Density-matrix bounds for formamidine (H₂NCHNH) as the C–N1 bond stretches, (6e, 6o)

The model geometry is C1, with these bond lengths in Å: C–N1 1.36; C–N2 1.26; N1–H1 1.01; N1–H2 1.00; C–H3 1.09; N2–H4 1.02. Angles: N2–C–N1 128°, H3–C–N1 114°, H1–N1–C 119°, H2–N1–C 121°, H4–N2–C 114°. Dihedrals: N2–C–N1–H1 −8°, H2–N1–C–N2 −172°, H4–N2–C–N1 2°, H3–C–N1–H1 174°. From there C–N1 is set to r = 1.2, 1.36, 1.6, 2, 2.3, 2.7 and 3.4 Å, the pieces moving rigidly. At each point H is the Coulomb Hamiltonian of 6 electrons in the 6 natural orbitals of a singlet CASSCF/cc-pVDZ solution, with 9 inner orbitals kept full. This finite model is defined by its integrals in double precision, and its lower bounds say nothing about the continuum.

Orbitals at 1.36 Å (main atomic weights):
1: σ(C–N1); N1 2p 44%, C 2p 24%, C 2s 17%
2: σ(C–N2); N2 2p 51%, C 2p 32%
3: π(C–N2); N2 2p 62%, C 2p 35%
4: π*(C–N2); C 2p 54%, N2 2p 37%
5: σ*(C–N2); C 2s 34%, N2 2p 25%, C 2p 19%
6: σ*(C–N1); C 2p 45%, N1 2p 22%

E(r) is H's lowest singlet eigenvalue, in millihartree (mEh) from −149.089 hartree. The correlation energy will mean its depth below the restricted Hartree–Fock solution of H that is reached from Φ, the closed-shell determinant of these orbitals with most weight in that state. How do the lower bounds hold up along this path, and do MP2 or coupled cluster fall below them?

Energy bounds are rounded outwards (lower ones down, upper ones up), and MP2, CCSD and CCSD(T) energies towards E. The bounds' gaps, and the percentages that follow, come from the printed numbers.

⟨H⟩ is linear in the one- and two-electron density matrices (the moments), so its minimum under conditions that every state obeys is a lower bound, here certified in interval arithmetic. The minimizing moments are called the optimum. With annihilators a, occupations n = a†a and their total N, ⟨B†B⟩ ≥ 0 for any linear combination B of monomials aa (D), a†a† (Q) or a†a (G). For aaa (T1) or a†aa (T2), the three-electron terms cancel in ⟨B†B + BB†⟩ ≥ 0. The moments are spin-invariant, and obey the sum rules ⟨X(N − 6)⟩ = ⟨XS_z⟩ = 0 for X = 1 or a†a.

Full CI gives the trial state Ψ, which is numerically exact, so the gaps below are the lower bounds' own slack.
r | natural occupations | weight of Φ | correlation energy | E ≤
1.2 Å | 1.99 1.98 1.95 0.05 0.02 0.01 | 0.96 | 66.5 | −33.353
1.36 Å | 1.99 1.98 1.94 0.06 0.02 0.01 | 0.96 | 75.2 | −75.917
1.6 Å | 1.98 1.97 1.94 0.06 0.03 0.02 | 0.95 | 87.2 | −56.000
2 Å | 1.98 1.93 1.91 0.10 0.07 0.02 | 0.91 | 108 | 19.047
2.3 Å | 1.98 1.93 1.78 0.22 0.07 0.02 | 0.85 | 132 | 61.820
2.7 Å | 1.98 1.92 1.23 0.77 0.08 0.02 | 0.58 | 221 | 73.713
3.4 Å | 1.98 1.93 1.05 0.95 0.07 0.02 | 0.50 | 277 | 66.567

Lower bounds, with each gap as a share of the correlation energy:
r | DQ | DQG | DQG+T1 | DQG+T1+T2
1.2 Å | −174.0 (211%) | −36.09 (4.1%) | −34.112 (1.1%) | −33.457 (0.16%)
1.36 Å | −245.2 (225%) | −79.44 (4.7%) | −76.788 (1.2%) | −76.039 (0.16%)
1.6 Å | −262 (236%) | −60.34 (5.0%) | −57.088 (1.2%) | −56.157 (0.18%)
2 Å | −216 (218%) | 13.92 (4.7%) | 17.519 (1.4%) | 18.822 (0.21%)
2.3 Å | −173 (178%) | 56.01 (4.4%) | 59.986 (1.4%) | 61.532 (0.22%)
2.7 Å | −170 (110%) | 67.24 (2.9%) | 72.052 (0.75%) | 73.380 (0.15%)
3.4 Å | −184 (90%) | 60.39 (2.2%) | 65.017 (0.56%) | 66.229 (0.12%)
mean seconds | 0.05 | 0.1 | 0.2 | 1.3

Next is the DQG optimum, uncertified. An eigenvalue is the least value of a condition's mean square over B with coefficients of norm 1 (– if above −10⁻⁵).
r | DQG gap | largest difference from Ψ's occupations | T1 eigenvalue | T2 eigenvalue | gap closed by T1
1.2 Å | 2.737 | 0.0033 | −0.0020 | −0.0029 | 72%
1.36 Å | 3.523 | 0.0044 | −0.0029 | −0.0037 | 75%
1.6 Å | 4.34 | 0.0062 | −0.0045 | −0.0058 | 75%
2 Å | 5.127 | 0.0087 | −0.0065 | −0.0085 | 70%
2.3 Å | 5.81 | 0.011 | −0.0099 | −0.014 | 68%
2.7 Å | 6.473 | 0.013 | −0.016 | −0.023 | 74%
3.4 Å | 6.177 | 0.013 | −0.014 | −0.025 | 75%

At 1.36 Å, Ψ has the leading weights |222000⟩ 0.958, |220200⟩ 0.022, |211110⟩ 0.0089 (digits are occupations of that point's natural orbitals, in order). The DQG optimum violates T1, for example on orbitals 1 [σ(C–N1)], 2 [σ(C–N2)], 3 [π(C–N2)] and 4 [π*(C–N2)]. Take B₁ = a₄↑a₃↑a₂↑ and B₂ = a₄↑a₃↑a₁↑ (braces are anticommutators).
rounded mean of | Ψ | DQG
{B₁†, B₁} = n₂↑n₃↑n₄↑ + (1−n₂↑)(1−n₃↑)(1−n₄↑) = 1 − n₂↑ − n₃↑ − n₄↑ + n₂↑n₃↑ + n₂↑n₄↑ + n₃↑n₄↑ | 0.0002 | 0.0005
{B₂†, B₂} = n₁↑n₃↑n₄↑ + (1−n₁↑)(1−n₃↑)(1−n₄↑) | 0.0005 | 0.0000
{B₁†, B₂} = [n₃↑n₄↑ − (1−n₃↑)(1−n₄↑)]a†₂↑a₁↑ = −(1 − n₃↑ − n₄↑)a†₂↑a₁↑ | −0.0002 | −0.0009
In the last column B₂ has a mean square of about zero, which by Cauchy–Schwarz leaves no room for such a cross term. For B = B₁ + B₂, ⟨B†B + BB†⟩ = 0.0005 + 0.0000 − 2×0.0009 = −0.0013, against 0.0003 in Ψ. Alone, this 2×2 block gives E ≥ −79.37, closing 2.0% of the gap.

That optimum also violates T2, for example on orbitals 2 [σ(C–N2)], 3 [π(C–N2)], 4 [π*(C–N2)] and 5 [σ*(C–N2)]. Take B₁ = a†₂↓a₃↓a₃↑ and B₂ = a†₅↓a₄↑a₃↓.
rounded mean of | Ψ | DQG
{B₁†, B₁} = (1−n₂↓)n₃↑n₃↓ + n₂↓(1−n₃↑)(1−n₃↓) = n₂↓ − n₂↓n₃↑ − n₂↓n₃↓ + n₃↑n₃↓ | 0.0262 | 0.0275
{B₂†, B₂} = n₃↓n₄↑(1−n₅↓) + (1−n₃↓)(1−n₄↑)n₅↓ | 0.0033 | 0.0016
{B₁†, B₂} = −[n₃↓ + (1−n₃↓)]a†₃↑a†₅↓a₄↑a₂↓ = −a†₃↑a†₅↓a₄↑a₂↓ | 0.0072 | 0.0076
In the last column the cross term's size exceeds the Cauchy–Schwarz limit √(0.0275×0.0016) = 0.0066. For B = B₁ − 3B₂, ⟨B†B + BB†⟩ = 0.0275 + 9×0.0016 − 6×0.0076 = −0.0037, against 0.0127 in Ψ. Alone, this 2×2 block gives E ≥ −79.42, closing 0.6% of the gap.

At 2.7 Å, where the DQG gap is largest in mEh, Ψ has the leading weights |222000⟩ 0.584, |220200⟩ 0.365, |202020⟩ 0.017. The DQG optimum violates T1, for example on orbitals 2 [π(C–N2)], 3 [mixed], 4 [σ*(C–N1)] and 5 [π*(C–N2)]. Take B₁ = a₄↓a₄↑a₂↑ and B₂ = a₅↓a₄↑a₃↑.
rounded mean of | Ψ | DQG
{B₁†, B₁} = n₂↑n₄↑n₄↓ + (1−n₂↑)(1−n₄↑)(1−n₄↓) = 1 − n₂↑ − n₄↑ − n₄↓ + n₂↑n₄↑ + n₂↑n₄↓ + n₄↑n₄↓ | 0.389 | 0.396
{B₂†, B₂} = n₃↑n₄↑n₅↓ + (1−n₃↑)(1−n₄↑)(1−n₅↓) | 0.005 | 0.000
{B₁†, B₂} = [n₄↑ + (1−n₄↑)]a†₂↑a†₄↓a₅↓a₃↑ = a†₂↑a†₄↓a₅↓a₃↑ | −0.033 | −0.053
In the last column B₂ has a mean square of about zero, which by Cauchy–Schwarz leaves no room for such a cross term. For B = B₁ + 5B₂, ⟨B†B + BB†⟩ = 0.396 + 25×0.000 − 10×0.053 = −0.134, against 0.184 in Ψ. Alone, this 2×2 block gives E ≥ 67.69, closing 7.0% of the gap.

That optimum also violates T2, for example on orbitals 2 [π(C–N2)], 3 [mixed], 4 [σ*(C–N1)] and 5 [π*(C–N2)]. Take B₁ = a†₂↓a₅↑a₃↑ and B₂ = a†₃↓a₄↑a₃↑.
rounded mean of | Ψ | DQG
{B₁†, B₁} = (1−n₂↓)n₃↑n₅↑ + n₂↓(1−n₃↑)(1−n₅↑) = n₂↓ − n₂↓n₃↑ − n₂↓n₅↑ + n₃↑n₅↑ | 0.385 | 0.387
{B₂†, B₂} = n₃↑(1−n₃↓)n₄↑ + (1−n₃↑)n₃↓(1−n₄↑) | 0.005 | 0.001
{B₁†, B₂} = −[n₃↑ + (1−n₃↑)]a†₃↓a†₅↑a₄↑a₂↓ = −a†₃↓a†₅↑a₄↑a₂↓ | 0.033 | 0.053
In the last column the cross term's size exceeds the Cauchy–Schwarz limit √(0.387×0.001) = 0.020. For B = B₁ − 5B₂, ⟨B†B + BB†⟩ = 0.387 + 25×0.001 − 10×0.053 = −0.118, against 0.180 in Ψ. Alone, this 2×2 block gives E ≥ 67.52, closing 4.3% of the gap.

At 3.4 Å, Ψ has the leading weights |222000⟩ 0.497, |220200⟩ 0.453, |202020⟩ 0.015. The DQG optimum violates T2, for example on orbitals 2 [π(C–N2)], 3 [nonbonding], 4 [mixed] and 5 [π*(C–N2)]. Take B₁ = a†₅↓a₄↓a₄↑ and B₂ = a†₂↑a₄↑a₃↑.
rounded mean of | Ψ | DQG
{B₁†, B₁} = n₄↑n₄↓(1−n₅↓) + (1−n₄↑)(1−n₄↓)n₅↓ = n₅↓ + n₄↑n₄↓ − n₄↑n₅↓ − n₄↓n₅↓ | 0.474 | 0.477
{B₂†, B₂} = (1−n₂↑)n₃↑n₄↑ + n₂↑(1−n₃↑)(1−n₄↑) | 0.004 | 0.000
{B₁†, B₂} = −[n₄↑ + (1−n₄↑)]a†₂↑a†₄↓a₅↓a₃↑ = −a†₂↑a†₄↓a₅↓a₃↑ | −0.033 | −0.056
In the last column B₂ has a mean square of about zero, which by Cauchy–Schwarz leaves no room for such a cross term. For B = B₁ + 6B₂, ⟨B†B + BB†⟩ = 0.477 + 36×0.000 − 12×0.056 = −0.195, against 0.222 in Ψ. Alone, this 2×2 block, the better of two tried, gives E ≥ 61.06, closing 11% of the gap.

MP2, CCSD (iterated from the CISD amplitudes) and CCSD(T) are floating-point values for the same H, on the restricted Hartree–Fock solution that Φ relaxes to. A value below a lower bound is marked with the first rung that shows it. Unmarked values lie above E.
r | HOMO–LUMO gap (hartree) | MP2 | CCSD | CCSD(T)
1.2 Å | 0.80 | −19.5 | −33.07 | −33.190
1.36 Å | 0.78 | −59.6 | −75.59 | −75.724
1.6 Å | 0.76 | −35.5 | −55.59 | −55.77
2 Å | 0.70 | 49.2 | 19.73 | 19.31
2.3 Å | 0.50 | 105.5 | 63.00 | 62.02
2.7 Å | 0.26 | 165.8 | 76.3 | 71.92 < DQG+T1
3.4 Å | 0.18 | 148.6 | 70.1 | 63.1 < DQG+T1
CCSD(T) is below this H's exact energy at 2.7 Å and 3.4 Å, at 3.4 Å by at least 66.229 − 63.1 = 3.129 mEh (1.1% of the correlation energy).

One point's lower bound and another's upper bound enclose E(3.4 Å) − E(1.36 Å), which the trial energies put at 142.484.
conditions | at least | at most | width over that
DQG | 60.39 − (−75.917) = 136.307 | 66.567 − (−79.44) = 146.007 | 6.8%
DQG+T1 | 65.017 − (−75.917) = 140.934 | 66.567 − (−76.788) = 143.355 | 1.7%
DQG+T1+T2 | 66.229 − (−75.917) = 142.146 | 66.567 − (−76.039) = 142.606 | 0.32%
DQG proves that 1.36 Å is the lowest of these points in this orbital space, whereas DQ cannot rule out 1.2 Å, 1.6 Å, 2 Å, 2.3 Å, 2.7 Å or 3.4 Å.